A Delsarte–Yudin test of an eigenspace embedding of the second subconstituent of the Hoffman–Singleton graph as a ground state of 1/r⁶ on S¹³

N = 42 classical particles lie on the unit sphere in ℝ¹⁴, and r is the chord between two. The energy E sums 1/r⁶ over all 861 pairs, and E₀ is its minimum. The candidate is the vertices of the second subconstituent of the Hoffman–Singleton graph, which is distance-regular with intersection array {6, 5, 1; 1, 1, 6}, projected on the eigenspace −3 of its adjacency matrix and normalized.

Bounds are rounded outwards (lower ones down, upper ones up). Unlike other decimals, differences from a bound (also as percentages) use its printed value, and shares of the slack are rounded so that they add up.

A vertex has 6, 30, 5 others at graph distances 1, 2, 3. The eigenvalue equation for the inner products t_i at distance i reads 6t₁ = −3, 1 + 5t₂ = −3t₁, t₁ + 4t₂ + t₃ = −3t₂, so they are −1/2, 1/10, −1/5. Their squares sum to 3 over all vertices, which confirms the dimension 42/3 = 14.

With t = x·y = 1 − r²/2, a pair has f(t) = 1/(2 − 2t)³. The zonal polynomials of S¹³ are P₁ = t, P₂ = (14t² − 1)/13, P₃ = (16t³ − 3t)/13, P₄ = (96t⁴ − 32t² + 1)/65, P₅ = (24t⁵ − 12t³ + t)/13, … Decimals are calculated from unrounded values, and then rounded.
t | partners n | f | P₂ | P₃ | P₄ | P₅
−1/2 | 6 | 1/27 | 5/26 | −1/26 | −1/65 | 1/52
−1/5 | 5 | 125/1728 | −11/325 | 59/1625 | −79/40625 | −349/40625
1/10 | 30 | 125/729 | −43/650 | −71/3250 | 431/40625 | 1103/162500
So E/N = ½ Σ n f = 89081/31104. The candidate's structure factors S_k = 1 + Σ n P_k are S₁ = 0, S₂ = 0, S₃ = 96/325, S₄ = 9882/8125, S₅ = 10368/8125, so it's a 2-design. Any configuration's S_k are sums of squares, and for h = Σ c_k P_k,
2E/N = 42c₀ − h(1) + Σ n (f − h) + Σ_(k≥1) c_k S_k.
A bound needs h ≤ f and c₁, c₂, … ≥ 0.

Interpolating f at its own −1/2, −1/2, −1/5, −1/5, 1/10, 1/10 gives Newton coefficients 1/27, 2/27, 565/3888, 5075/23328, 413375/944784, 0.76252, and h = 0.198488 + 0.649488 P₁ + 1.15021 P₂ + 1.32498 P₃ + 0.967423 P₄ + 0.413032 P₅. It proves E₀/N ≥ 1.816, and misses the candidate by (c₃S₃ + c₄S₄ + c₅S₅)/2 ≈ 1.05.

In an ideal 3-design, the 41 partners would have Σt = −1, Σt² = 2, Σt³ = −1. Gauss quadrature puts them at the roots of 27t² + 13t − 1, that is at −0.549, 0.0675, with weights 6.11, 34.89. Let h touch f nearby. The divided differences of f at −6/11, −6/11, 1/15, 1/15 are
order 0: 1331/39304, 1331/39304, 3375/21952, 3375/21952
order 1: 43923/668168, 0.195844, 151875/307328
order 2: 0.212552, 0.487379
order 3: 0.448974
Newton's products expand as
t + 6/11 = 6/11 + P₁
(t + 6/11)² = 625/1694 + (12/11) P₁ + (13/14) P₂
(t + 6/11)²(t − 1/15) = 271/5082 + (3991/9680) P₁ + (2197/2310) P₂ + (13/16) P₃
So h = 0.172083 + 0.48272 P₁ + 0.624381 P₂ + 0.364792 P₃. The slack f − h = (27225/25668341888)(t + 6/11)²(t − 1/15)²(674631 − 1041290t + 423303t²)/(1 − t)³ is nonnegative on [−1, 1). Hence E₀/N ≥ (42c₀ − h(1))/2 ≈ (42 × 0.172083 − 1.64398)/2, and
2.7917 ≤ E₀/N ≤ 2.8640.

These bounds differ by 0.0723, which is 3.6% of the 2.02 saved over random positions. Of the slack, 1.1% comes from t = −1/2, 16.2% from t = −1/5, 8.1% from t = 1/10 and 74.6% from S₃. The best of 100 numerical descents stops 0.0024 per particle above the candidate, so its optimality is left open here.

Lower degrees give 2.38 (degree 1, contacts at −0.024) and 2.64 (degree 2, contacts at −1, 0.025).